Completing the square for H₆⁵⁺ as a piece of the diamond lattice

Nuclei 1–6, each of charge 1, are fixed at (0,2,0), (1,1,1), (1,3,3), (2,0,0), (2,2,2) and (3,1,3), in units of 0.8/√3. An electron in ℝ³, at distances r₁, …, r₆ from them, has H = −½Δ − 1/r₁ − … − 1/r₆ in atomic units. We bound its ground energy E from below by an inequality that holds point by point.

Bounds are rounded outwards (lower ones down, upper ones up), and the proved floor on W also leaves a small margin. Gaps, and the percentages of them closed, come from the printed numbers.

For any real vector field F, ‖∇ψ + Fψ‖² ≥ 0 shows that E is at least the infimum of W = V + ½div F − ½|F|², V being H's potential. With unit vectors uᵢ pointing away from the nuclei, div uᵢ = 2/rᵢ. So F = u₁ + u₂ + u₃ + u₄ + u₅ + u₆ cancels V exactly, but reaches |F| = 6 far away and proves only E ≥ −18.

The point group C₂h makes the sites within {1,3,4,6} and {2,5} equivalent. The distances are
site | to 1 | to 2 | to 3 | to 4 | to 5 | to 6
1 | 0 | 0.8 | 1.53 | 1.31 | 1.31 | 2.01
2 | 0.8 | 0 | 1.31 | 0.8 | 0.8 | 1.31

Keep those cusps but let F = Σ fᵢuᵢ weaken with tᵢ = rᵢ/(rᵢ + 1). Then V + ½div F = Σ [(fᵢ − Zᵢ)/rᵢ + ½uᵢ·∇fᵢ], Zᵢ being the charges. Tuning the coefficients, and then searching among round ones nearby, gives
f₁ = 1 − 2t₁ − 3.6t₁² + 0.8t₁t₂ + 0.9t₁t₃ + 0.3t₁t₄ + 0.3t₁t₅ + 0.2t₁t₆,
f₂ = 1 − 1.4t₂ − 0.4t₂² + 2.4t₂(t₁+t₄) + 1.8t₂t₅,
and the others by symmetry. Far away every t is 1, so Σ fᵢ = 4×(−2.1) + 2×5.8 = 3.2 and W = −5.12. At some nearer points, in floating point, with W from the two rounded columns before it:
point | all tᵢ | all fᵢ | V + ½div F | ½F² | W
centroid | 0.50 0.29 0.50 0.50 0.29 0.50 | −0.40 1.40 −0.40 −0.40 1.40 −0.40 | −5.112 | 0.000 | −5.112
midway 1–2 | 0.29 0.29 0.58 0.50 0.50 0.62 | 0.47 1.37 −0.76 −0.34 1.90 −0.91 | −4.576 | 0.539 | −5.115
midway 1–5 | 0.40 0.32 0.51 0.53 0.40 0.58 | 0.08 1.44 −0.41 −0.48 1.64 −0.73 | −4.699 | 0.679 | −5.378
midway 1–4 | 0.40 0.32 0.62 0.40 0.53 0.62 | 0.13 1.42 −0.94 0.13 2.04 −0.94 | −4.162 | 1.244 | −5.406
midway 1–3 | 0.43 0.43 0.43 0.60 0.43 0.60 | −0.04 1.73 −0.04 −0.77 1.73 −0.77 | −4.147 | 1.340 | −5.487
At a nucleus W stays finite, but can depend on the direction of approach: −4.56 ± 0.47 at 1 and −5.25 ± 0.12 at 2. The lowest value that a search finds is −5.549, at the distances 0.88, 0.27, 1.4, 0.88, 0.99, 1.4 from the nuclei. Points prove nothing between them, so interval arithmetic covers space, up to symmetry, with about 100000 boxes, and proves W ≥ −5.56 in all of them and beyond. Hence E ≥ −5.56.

W is concave in the coefficients, so tuning them is a convex problem. The proved floors below come from unrounded coefficients, tuned with a penalty on their size and a margin far away to spare boxes; the last column is the optimum without those, on sample points and uncertified. If ten million boxes give no proof, the penalty is raised, and the table counts only the last try. Gaps are measured from the top of −5.3466 ≤ E ≤ −5.3440, which 13 Sturmian shells give in 3.6 s.
terms in fᵢ | coefficients | E ≥ | gap/(−E) | boxes | time | optimum
tᵢ | 2 | −7.38 | 38% | 4000 | 0.5 s | −7.35
up to tᵢ² | 4 | −6.56 | 23% | 10000 | 0.5 s | −6.53
up to tᵢ⁴ | 8 | −6.12 | 15% | 40000 | 1.0 s | −6.05
up to tᵢ², tᵢtⱼ | 12 | −5.47 | 2.4% | 1000000 | 11 s | −5.45
up to tᵢ³, tᵢtⱼ | 14 | −5.426 | 1.5% | 3000000 | 20 s | −5.423
up to tᵢ⁴, tᵢtⱼ, tᵢ²tⱼ, tᵢtⱼ² | 32 | −5.379 | 0.65% | 6000000 | 48 s | −5.367

From the optimum −6.53, two more powers of tᵢ close 40% of the gap, and the products tᵢtⱼ instead close 91%. Leaving out one product and its symmetric partners lowers the optimum −5.45 to −5.56 for t₁t₂ (0.8 apart), −5.52 for t₁t₅ (1.31 apart) and −5.51 for t₁t₆ (2.01 apart), but widens the fourth row's optimal gap by under a fifth for t₁t₃ (1.53 apart), t₁t₄ (1.31 apart) or t₂t₅ (0.8 apart).